Three-index conditions on a few orbitals: HMgBe, (5e, 9o)

The model geometry is linear, with these bond lengths in Å: Mg–Be 2.59; Mg–H 1.72. H is the Coulomb Hamiltonian of 5 electrons in the 9 natural orbitals of a ²A₁ CASSCF/def2-SVP solution, with 6 inner orbitals (4 a₁, 1 b₁, 1 b₂) kept full. This finite model is defined by its integrals in double precision, and its lower bounds say nothing about the continuum.

Orbitals (C2v labels; main atomic weights):
1 (a₁): σ(Mg–H); H 1s 66%, Mg 3s 29%
2 (a₁): σ(Mg–Be); Be 2s 60%, Mg 3s 19%
3 (a₁): mixed σ; Be 2p 41%, Be 2s 33%
4 (b₁), 5 (b₂): Be 2pπ
6 (a₁): σ*(Mg–Be, Mg–H); Mg 3s 35%, Be 2p 28%, H 1s 21%
7 (a₁): σ*(Mg–Be); Mg 3p 66%, Be 2p 23%
8 (b₁), 9 (b₂): π*(Mg–Be); Mg 3p 57%, Be 2p 12%, non-valence 31%

The determinant Φ with occupations |221000000⟩ and unpaired spins up lies at −214.6512 hartree. E is H's lowest doublet eigenvalue, in millihartree (mEh) from there, and −E will be called the correlation energy. On which orbitals must T1 and T2′ be imposed to mend the DQG lower bound?

Energy bounds are rounded outwards (lower ones down, upper ones up). The gaps and percentages that follow come from the printed numbers.

⟨H⟩ is linear in the one- and two-electron density matrices (the moments), so its minimum under conditions that every state obeys is a lower bound, here certified in interval arithmetic. The minimizing moments are called the optimum. With annihilators a, occupations n = a†a and their total N, ⟨B†B⟩ ≥ 0 for any linear combination B of monomials aa (D), a†a† (Q) or a†a (G). For aaa (T1) or a†aa (T2), the three-electron terms cancel in ⟨B†B + BB†⟩ ≥ 0. T2′ is ⟨B†B + CC†⟩ ≥ 0, where C is of type a†aa and B adds single annihilators to it. With S_z = S = 1/2, the sum rules are ⟨X(N↑ − 3)⟩ = ⟨X(N↓ − 2)⟩ = ⟨XS₊⟩ = 0 for X = 1 or a†a.

Full CI (510 ²A₁ functions) gives a state Ψ with the leading weights |221000000⟩ 0.915, |201200000⟩ 0.015, |201020000⟩ 0.015, |021002000⟩ 0.0080, |211001000⟩ 0.0060, |210100010⟩ 0.0055 and occupations 1.968, 1.890, 0.981, 0.045, 0.045, 0.039, 0.015, 0.009, 0.009. Ψ proves E ≤ −50.8325 and is numerically exact, so a lower bound's gap to that is its own slack. DQG gives E ≥ −53.92 in 2.3 s, a gap of 3.0875 mEh, or 6.1% of the correlation energy.

Restricted to k orbitals, T1 and T2′ are matrices with one row for each operator, or C(2k,3) + 2k C(2k,2) + 2k rows. The DQG optimum, with (uncertified) occupations 1.961, 1.879, 0.973, 0.053, 0.053, 0.042, 0.015, 0.012, 0.012, violates them by over 10⁻⁵ on 4 of the 36 pairs, 31 of the 84 triples and 93 of the 126 quadruples of orbitals. An eigenvalue is the least value of a condition's mean square over B with coefficients of norm 1. Each line below adds the conditions on one of the most violated sets to DQG, or on all sets of a size at once, as separate matrices.
orbitals | rows | lowest eigenvalue | E ≥ | DQG gap closed
{1,2} | 32 | −0.0017 | −53.92 | 0%
{4,8} | 32 | −0.00080 | −53.92 | 0%
{1,2,3} | 116 | −0.0029 | −53.90 | 0.6%
{1,2,6} | 116 | −0.0020 | −53.91 | 0.3%
{1,2,7} | 116 | −0.0020 | −53.91 | 0.3%
{1,2,3,6} | 288 | −0.0047 | −53.75 | 5.5%
{2,3,4,5} | 288 | −0.0046 | −53.86 | 1.9%
{1,2,6,7} | 288 | −0.0038 | −53.81 | 3.6%
{2,3,6,7} | 288 | −0.0034 | −53.54 | 12%
all pairs | 1152 | – | −53.91 | 0.3%

Now grow the best of those quadruples, 2 [σ(Mg–Be)], 3 [mixed σ], 6 [σ*(Mg–Be, Mg–H)] and 7 [σ*(Mg–Be)], by adding each time the orbital that exposes the lowest eigenvalue. The DQG optimum violates T2′ on the set. Take B₁ = a†₃↓a₆↑a₂↑ and B₂ = a†₃↓a₇↑a₂↑ (braces are anticommutators).
rounded mean of | Ψ | DQG
{B₁†, B₁} = n₂↑(1−n₃↓)n₆↑ + (1−n₂↑)n₃↓(1−n₆↑) = n₃↓ − n₂↑n₃↓ + n₂↑n₆↑ − n₃↓n₆↑ | 0.0117 | 0.0062
{B₂†, B₂} = n₂↑(1−n₃↓)n₇↑ + (1−n₂↑)n₃↓(1−n₇↑) | 0.0030 | 0.0020
{B₁†, B₂} = [n₂↑(1−n₃↓) − (1−n₂↑)n₃↓]a†₆↑a₇↑ = (n₂↑ − n₃↓)a†₆↑a₇↑ | 0.0044 | 0.0041
In the last column the cross term's size exceeds the Cauchy–Schwarz limit √(0.0062×0.0020) = 0.0035. For B = B₁ − 2B₂, ⟨B†B + BB†⟩ = 0.0062 + 4×0.0020 − 4×0.0041 = −0.0022, against 0.0061 in Ψ. With 288 rows on {2,3,6,7} (4.1 s), E ≥ −53.54: 12% of the DQG gap is closed.

Adding orbital 1, 4, 5, 8 or 9 would expose an eigenvalue of −0.0076, −0.0015, −0.0015, −0.00040 or −0.00040, so 1 [σ(Mg–H)] is next. The previous optimum violates T1 on the enlarged set. Take B₁ = a₆↑a₃↑a₂↑, B₂ = a₇↑a₃↑a₁↑ and B₃ = a₆↑a₃↑a₁↑.
rounded mean of | Ψ | optimum
{B₁†, B₁} = n₂↑n₃↑n₆↑ + (1−n₂↑)(1−n₃↑)(1−n₆↑) = 1 − n₂↑ − n₃↑ − n₆↑ + n₂↑n₃↑ + n₂↑n₆↑ + n₃↑n₆↑ | 0.0121 | 0.0147
{B₂†, B₂} = n₁↑n₃↑n₇↑ + (1−n₁↑)(1−n₃↑)(1−n₇↑) | 0.0034 | 0.0044
{B₃†, B₃} = n₁↑n₃↑n₆↑ + (1−n₁↑)(1−n₃↑)(1−n₆↑) | 0.0047 | 0.0030
{B₁†, B₂} = [n₃↑ + (1−n₃↑)]a†₂↑a†₆↑a₇↑a₁↑ = a†₂↑a†₆↑a₇↑a₁↑ | −0.0012 | −0.0008
{B₁†, B₃} = [n₃↑n₆↑ − (1−n₃↑)(1−n₆↑)]a†₂↑a₁↑ = −(1 − n₃↑ − n₆↑)a†₂↑a₁↑ | −0.0033 | −0.0041
{B₂†, B₃} = [n₁↑n₃↑ − (1−n₁↑)(1−n₃↑)]a†₇↑a₆↑ = −(1 − n₁↑ − n₃↑)a†₇↑a₆↑ | −0.0030 | −0.0040
For B = B₁ + 2B₂ + 3B₃, the last column gives ⟨B†B + BB†⟩ = 0.0147 + 4×0.0044 + 9×0.0030 − 4×0.0008 − 6×0.0041 − 12×0.0040 = −0.0165, against 0.0074 in Ψ.
The previous optimum violates T2′ on the enlarged set. For B = a†₁↓a₂↑a₁↑, {B†, B} = n₁↑(1−n₁↓)n₂↑ + (1−n₁↑)n₁↓(1−n₂↑) = n₁↓ − n₁↑n₁↓ + n₁↑n₂↑ − n₁↓n₂↑ has the mean 0.0016 in Ψ, but −0.0017 in that optimum. With 580 rows on {1,2,3,6,7} (4.9 s), E ≥ −52.608: 42% of the DQG gap is closed.

Adding orbital 4, 5, 8 or 9 would expose an eigenvalue of −0.00084, −0.00084, −0.00058 or −0.00058, so 4 [Be 2pπ] is next. With 1,024 rows on {1,2,3,4,6,7} (5.4 s), E ≥ −52.559: 44% of the DQG gap is closed.

Adding orbital 5, 8 or 9 would expose an eigenvalue of −0.0062, −0.0031 or −0.00073, so 5 [Be 2pπ] is next. With 1,652 rows on {1,2,3,4,5,6,7} (6.8 s), E ≥ −52.101: 59% of the DQG gap is closed.

Adding orbital 8 or 9 would expose an eigenvalue of −0.0026 or −0.0026, so 8 [π*(Mg–Be)] is next. The previous optimum violates T2′ on the enlarged set. Take B₁ = a†₄↓a₃↑a₂↑ and B₂ = a†₄↓a₈↑a₄↑.
rounded mean of | Ψ | optimum
{B₁†, B₁} = n₂↑n₃↑(1−n₄↓) + (1−n₂↑)(1−n₃↑)n₄↓ = n₄↓ + n₂↑n₃↑ − n₂↑n₄↓ − n₃↑n₄↓ | 0.9309 | 0.9248
{B₂†, B₂} = n₄↑(1−n₄↓)n₈↑ + (1−n₄↑)n₄↓(1−n₈↑) | 0.0005 | 0.0000
{B₁†, B₂} = [(1−n₄↓) + n₄↓]a†₂↑a†₃↑a₈↑a₄↑ = a†₂↑a†₃↑a₈↑a₄↑ | −0.0208 | −0.0266
In the last column B₂ has a mean square of about zero, which by Cauchy–Schwarz leaves no room for such a cross term. For B = B₁ + 22B₂, ⟨B†B + BB†⟩ = 0.9248 + 484×0.0000 − 44×0.0266 = −0.2456, against 0.2577 in Ψ. With 2,496 rows on {1,2,3,4,5,6,7,8} (14 s), E ≥ −51.622: 74% of the DQG gap is closed.

Orbital 9 [π*(Mg–Be)] comes last. The previous optimum violates T2′ on the enlarged set. Take B₁ = a†₅↓a₃↑a₂↑ and B₂ = a†₅↓a₉↑a₅↑.
rounded mean of | Ψ | optimum
{B₁†, B₁} = n₂↑n₃↑(1−n₅↓) + (1−n₂↑)(1−n₃↑)n₅↓ = n₅↓ + n₂↑n₃↑ − n₂↑n₅↓ − n₃↑n₅↓ | 0.9309 | 0.9279
{B₂†, B₂} = n₅↑(1−n₅↓)n₉↑ + (1−n₅↑)n₅↓(1−n₉↑) | 0.0005 | 0.0000
{B₁†, B₂} = [(1−n₅↓) + n₅↓]a†₂↑a†₃↑a₉↑a₅↑ = a†₂↑a†₃↑a₉↑a₅↑ | −0.0208 | −0.0271
In the last column B₂ has a mean square of about zero, which by Cauchy–Schwarz leaves no room for such a cross term. For B = B₁ + 21B₂, ⟨B†B + BB†⟩ = 0.9279 + 441×0.0000 − 42×0.0271 = −0.2103, against 0.2778 in Ψ. With 3,588 rows on {1,2,3,4,5,6,7,8,9} (29 s), E ≥ −50.8769: 99% of the DQG gap is closed, and 0.0444 mEh (0.087% of the correlation energy) is left.

So 7 of the 9 orbitals, with 46% of the rows, bring 60% of what all 9 gain.